BeB⁸⁺ at a bond length of 1: finding a lower bound with a short, complete proof

An electron moves around two fixed nuclei on the z axis: A, of charge 5, at z = −0.5, and B, of charge 4, at z = 0.5. The boron nucleus is A, not B. The electron's distances are a from A and b from B. E is the ground-state energy. In atomic units, without the constant Coulomb energy between A and B,
  H = −∇²/2 + V, with V = −5/a − 4/b.
A large variational calculation gives a computed E, which guides the searches but is not used in the proofs. The task is to prove a lower bound without a basis set, and to find an upper bound.

Use the prolate spheroidal coordinates λ = a + b and μ = a − b, and let p = λ² − μ², so that λ ≥ 1, −1 ≤ μ ≤ 1 and V = 2μ/p − 18λ/p. The lowest state is unique and has no nodes, so it is a function of λ and μ. With Δ = ∇²,
  |∇λ|² = 4(λ² − 1)/p, |∇μ|² = 4(1 − μ²)/p, ∇λ·∇μ = 0, Δλ = 8λ/p, Δμ = −8μ/p.

The local energy of φ = exp(−S) is
  W = Hφ/φ = V + ΔS/2 − |∇S|²/2.
For any state ψ of this form, integration by parts gives ⟨ψ|H − W|ψ⟩ = ∫|∇ψ − ψ∇φ/φ|²/2 ≥ 0, so E ≥ inf W (Barta's inequality). Here S must be finite inside the region. It may have cusps, but no kink across a surface, which would add a delta function to W. To be checked by hand, the proof must be short, so allow at most 25 terms in the numerator of W minus a constant, as one fraction in λ and μ. Limits are for ε → 0⁺. Proved bounds are rounded outwards, the window comes from the printed bounds, and its percentage is rounded up.

A beam search adds simple terms to S one at a time, within that limit, with constants sized from the variational calculation. At each step it keeps up to three forms of S, judged by their gap to the computed E and the length of the numerator, and in all it tries about 220. The steps below retrace the start of the winning form, and show in hindsight that all but the last fall short of the final bound. Each new term is compared with others that are picked afterwards, from those that do clearly worse, or from the best few of those that are too long for the search.

Start with S = αλ + βμ, for which
  W = −2α²(λ² − 1)/p − 2β²(1 − μ²)/p + 2(2α − 9)λ/p + 2(1 − 2β)μ/p.
A search over simple configurations finds a few that bound inf W from above.
  At λ = 1 + ε, μ = 1 (at B), εW tends to C₁ = 2α − 2β − 8, which must not be negative.
  At λ = 1.2, μ = −1 (on the axis, 0.10 from A), W is W₁ = −2α² + 120α/11 + 100β/11 − 590/11.
So inf W ≤ W₁ + 50C₁/11 = −2α² + 20α − 90 = −40 − 2(α − 5)². Whatever the coefficients, that is at most −40.

Some candidates for a term γf, with all the coefficients optimized (computed):
  f | terms in the numerator | best γ | inf W
  μ⁴/λ² | 15 | −0.75 | −22.8
  μ² | 7 | −0.96 | −18.1
  μ²/(1 + μ²) | 21 | −3.1 | −20.4
  λμ² | 11 | −1.2 | −23.2
Another candidate within the limit, ln(1 + μ²), does better at this step. But the winning form has f = μ², for which Δf = 8(1 − 3μ²)/p, so that S = αλ + βμ + γμ² and
  W = 4γ(1 − μ²)/p − 2α²(λ² − 1)/p + 2(2α − 9)λ/p + 2(1 − 2β)μ/p − 8γμ²/p − 2(1 − μ²)(β + 2γμ)²/p.
A search over simple configurations finds a few that bound inf W from above.
  At λ = 1.2, μ = −0.75 (0.23 from A), W is W₁ = −352α²/351 − 350β²/351 + 350βγ/117 − 175γ²/78 + 640α/117 + 400β/117 − 1100γ/351 − 3080/117.
  At λ = 1.2, μ = −1 (on the axis, 0.10 from A), W is W₂ = −2α² + 120α/11 + 100β/11 − 200γ/11 − 590/11.
  At λ = 1.2, μ = 1 (on the axis, 0.10 from B), W is W₃ = −2α² + 120α/11 − 100β/11 − 200γ/11 − 490/11.
So inf W ≤ 4563W₁/5050 + 469W₂/10100 + W₃/20 = −111α²/101 − 91β²/101 + 273βγ/101 − 819γ²/404 + 6660α/1111 + 3396β/1111 − 5094γ/1111 − 31668/1111, which is concave. Whatever the coefficients, that is at most −17.7.

Some candidates for a term δf, with all the coefficients optimized (computed):
  f | terms in the numerator | best δ | inf W
  ln(2 − μ) | 13 | 6.1 | −17.41
  μ³ | 9 | −0.32 | −16.96
  ln(5 + λ − μ) | 21 | no gain (meaning under about 1% of what is left to gain)
  ln(1 + λ² − μ²) | 28 | −0.15 | −17.98
  ln(3 + λ²) | 19 | 0.59 | −18.01
  μ/(0.5 + λ) | 27 | no gain
The winning form has f = μ³, for which Δf = 24(μ − 2μ³)/p, so that S = αλ + βμ + γμ² + δμ³.
The winning form has two more terms, ln(λ) and μ⁵, which raise inf W to about −16.73 (computed). But no short proof is found beyond this step, so stop here.
This step's optimum has α ≈ 2.63, β ≈ 1.26, γ ≈ −1.04 and δ ≈ −0.315. To leave room to round the coefficients, aim for E ≥ −17. No short proof of that is found, so settle for E ≥ −17.1. The best bound proved along the way is E ≥ −16.75, with S = 277λ/100 + 263μ/200 − 221μ²/200 − 11μ³/25 − 17 ln(λ)/100 + μ⁵/25, but its proof is not short enough to check by hand.

Round the coefficients to fractions one at a time, optimizing the rest again. Repeat with larger denominators, and keep the shortest proof found. With S = 8λ/3 + 19μ/15 − 16μ²/15 − μ³/3,
  p(V + 17.1) = 171λ²/10 − 18λ + 2μ − 171μ²/10
  pΔS/2 = 32λ/3 − 64/15 − 136μ/15 + 64μ²/5 + 8μ³
  p|∇S|²/2 = 128(λ² − 1)/9 + 2(1 − μ²)(19/15 − 32μ/15 − μ²)²
The variables separate, as p(W + 17.1) = F + G with
  F = 128/9 − 22λ/3 + 259λ²/90
  G = −64/15 − 106μ/15 − 43μ²/10 + 8μ³ − 2(1 − μ²)(19/15 − 32μ/15 − μ²)²
Numerically, F is lowest near λ = 1.27, at 9.550, and G near μ = −1.00, at −9.500. As p > 0, it is enough to prove F ≥ 9.53 and G ≥ −9.53.
Clearing the denominators of F,
  N = 900(F − 9.53) = 4223 − 6600λ + 2590λ²
Put λ = 1 + w, with w ≥ 0. Then
  N = 213 − 1420w + 2590w²
    Its terms come closest to cancelling near w = 0.29, so try simple squares, including some that are small there, and choose among them by linear programming:
    = 52(2 − 7w)² + 5 + 36w + 42w²
Clearing the denominators of G,
  M = 900(9.53 + G) = 1849 + 3368μ − 4614μ² − 10208μ³ + 1832μ⁴ + 7680μ⁵ + 1800μ⁶
Put μ = 1 − 2v, with 0 ≤ v ≤ 1. Then
  M = 1707 − 40088v + 318216v² − 879360v³ + 1075712v⁴ − 591360v⁵ + 115200v⁶
    = 48(1 − v)²(4 − 45v + 50v²)² + 58(1 − v)(4 − 45v + 50v²)² + 10v(2 − 3v²)² + v(1 − v)²(433 + 1172v) + (1 − v)²(1 − v²)(10 + 80v + 4812v² + 5v³) + 1 + 3v + 6v⁵ + 2v⁶ + 5v⁷
In the final forms, every term is a product of squares and of factors that are nonnegative in the allowed ranges, so W ≥ −17.1 everywhere, and E ≥ −17.1.

For an upper bound, try ψ = P exp(−S), with S = αλ and P a polynomial. With the parameters optimized (computed), a constant polynomial gives −13.640. Add up to three more terms, one at a time, for as long as each closes at least 5% of the gap to the computed E and leaves the working short.
For the first of them, 10 candidates are tried. The best, and a few of those that do clearly worse, would give:
  λμ: −14.434
  λ: −13.641
  μ³: −14.237
  μ²: −15.246
  μ⁴: −15.075
Keep μ².
The other nine are tried for the next term, and are listed in the same way:
  μ: −16.175
  μ⁴: −15.311
  λ³: −15.247
  λ²μ²: −15.246
  λ²: −15.246
Keep μ.
The other eight are tried for the next term, and are listed in the same way:
  λμ²: −16.175
  μ⁴: −16.243
  μ³: −16.524
  λμ: −16.175
  λ: −16.175
Keep μ³.

Take S = 8λ/3 and P = 2 + 7μ² − 3μ − 5μ³. By the variational principle E ≤ ⟨WP² + |∇P|²/2⟩/⟨P²⟩, where ⟨X⟩ is the mean of X with weight exp(−2S). Here
  W = V + ΔS/2 − |∇S|²/2 = 2(64 − 33λ + 9μ − 64λ²)/(9p)
  P² = 4 − 12μ + 37μ² − 62μ³ + 79μ⁴ − 70μ⁵ + 25μ⁶
  |∇P|²/2 = 2(9 − 84μ + 277μ² − 336μ³ − 61μ⁴ + 420μ⁵ − 225μ⁶)/p
The volume element is proportional to λ² − μ², with μ from −1 to 1 and λ from 1 to ∞. Every integrand is then a polynomial times exp(−kλ), and the integrals Aₙ of λⁿ exp(−kλ) obey Aₙ = A₀ + nAₙ₋₁/k.
With the exact means, ⟨P²⟩ ≈ 25.9067 and ⟨WP² + |∇P|²/2⟩ ≈ −427.956, which proves E ≤ −16.519.

Together, −17.1 ≤ E ≤ −16.519, a window of 0.581. The continuum starts at 0, so the state is bound, and the window is at most 3.6% of its binding energy.